The order of 2 forms of As₂H₂, by two-sided energy bounds

A. HAsAsH is a chain H–As–As–H with dihedral angle τ (0° is cis), with its middle bond along z, lying in the yz plane when planar. It has As–H = 1.53 Å, As–As = 2.27 Å, ∠HAsAs = 98° and τ = 0°. Its state is the lowest ¹A₁ in C₂v, from 11a₁² 11b₂² 12a₁² 12b₂² 13a₁² 5b₁².
B. HAsAsH is a chain H–As–As–H with dihedral angle τ (0° is cis), with its middle bond along z, lying in the yz plane when planar. It has As–H = 1.54 Å, As–As = 2.26 Å, ∠HAsAs = 93° and τ = 180°. Its state is the lowest ¹Ag in C₂h, from 11ag² 11bu² 12bu² 12ag² 13ag² 5au².

At each geometry Ĥ is the Coulomb Hamiltonian of 12 electrons (56 more are frozen) in 10 orbitals: the highest occupied orbitals of restricted Hartree–Fock in cc-pVTZ, and the virtual combinations that complete the STO-3G space by largest overlap. Its rounded integrals define a finite-basis problem, not the continuum one. Bound the energy differences, in mEh, from k Lanczos steps on each Hartree–Fock (HF) determinant. Bounds are rounded outwards. Widths are taken from the printed bounds; other table entries, intermediate steps and diagnostics use unrounded values.

As exceptions, Ritz differences, bounds on differences and percentages based on them come from bounds that are already rounded. The percentage after “at least” is rounded down.

Count each spectrum from its own HF energy (−4469.632 Eh for A), so that the first Lanczos element is a₁ = 0. Later diagonal elements are a_k, and off-diagonal ones b_k. β is the second level rounded down, proved by an untimed Cholesky factorization of the whole matrix with its lowest state lifted. Percentages are the largest uncertified weights of excitations.
form | HF energy | states | second level | β | largest part of b₁² | b₁ | a₂ | b₂
A | 0 | 3620 | 73% 5b₁² → 5a₂² | 243 | 13% 13a₁ 5b₁ → 5a₂ 13b₂ | 289.89 | 1125.55 | 526.72
B | −4.05876 | 3620 | 54% 5au² → 5bg² | 242 | 9.9% 5au² → 5bg² | 290.61 | 1125.96 | 528.22

The lowest Ritz value U is an upper bound, and Temple's U − σ²/(β − U) a lower one. Lehmann's, the best from the same moments, is the lowest level after adding the diagonal element that makes β an eigenvalue. Take k = 2. For B, U = 1125.96/2 − √(1125.96²/4 + 290.61²) ≈ −70.58, with the residual σ = 528.22×70.58/√(290.61² + 70.58²) = 124.66, so Temple gives −70.58 − 124.66²/312.58 > −120.4. Lehmann's extra element is 242 + 528.22²/(1125.96 − 242 + 290.61²/242) = 468.3, which gives −111.7. For A, U = 1125.55/2 − √(1125.55²/4 + 289.89²) ≈ −70.27, with the residual σ = 526.72×70.27/√(289.89² + 70.27²) = 124.08, so Temple gives −70.27 − 124.08²/313.27 ≈ −119.5. Lehmann's extra element is 243 + 526.72²/(1125.55 − 243 + 289.89²/243) = 468.9, which gives −110.9.

To enclose the difference between A and B (uncertified, 4.253), start from that of the HF energies, add a bound on the first one's correlation energy, and subtract the opposite bound on the second's. The correlation energies shown use Lehmann's bound:
k | ms | correlation, B | correlation, A | Ritz difference (no bound) | Temple | Lehmann | width/difference
1 | 23 | [−349.0, 0] | [−345.9, 0] | 4.1 | [−341.9, 353.1] | [−341.9, 353.1] | 160
2 | 46 | [−111.7, −70.5] | [−110.9, −70.2] | 4.4 | [−45.0, 54.3] | [−36.4, 45.6] | 19
3 | 68 | [−89.4, −80.1] | [−89.2, −79.8] | 4.36 | [−9.1, 17.6] | [−5.1, 13.7] | 4.4
4 | 89 | [−86.0, −82.7] | [−85.8, −82.5] | 4.26 | [−2.1, 10.5] | [0.9, 7.6] | 1.6
6 | 140 | [−84.93, −84.46] | [−84.73, −84.25] | 4.27 | [2.77, 5.73] | [3.78, 4.74] | 0.23
8 | 180 | [−84.837, −84.771] | [−84.639, −84.578] | 4.25 | [4.018, 4.491] | [4.190, 4.318] | 0.030
10 | 230 | [−84.822, −84.813] | [−84.627, −84.618] | 4.25 | [4.227, 4.278] | [4.244, 4.263] | 0.0045
12 | 270 | [−84.820, −84.817] | [−84.625, −84.623] | 4.25 | [4.248, 4.257] | [4.250, 4.256] | 0.0014

Against the uncertified −84.82 and −84.62, the printed upper bounds at k = 4 are off by 2.12 and 2.12, which cancel to 0 in their difference. In the enclosure they add, along with Lehmann's 1.18 and 1.18, to 6.6 before its own rounding. The first row to prove that A lies above B is k = 4. Correlation within this space raises the difference by at least 4.7%.

form | largest weights (uncertified) | correlation, k = 12 | above B | kJ/mol | CCSD(T), kJ/mol
A | 90% RHF and 3.9% 5b₁² → 5a₂² | [−84.625, −84.623] | [4.250, 4.256] | [11.15, 11.18] | 11.1
B | 90% RHF and 3.8% 5au² → 5bg² | [−84.820, −84.817] | 0 | 0 | 0

No other symmetry of the same spin in this space falls below these bounds. The last column, uncertified, correlates the valence electrons in all of cc-pVTZ. It agrees to 1% for A.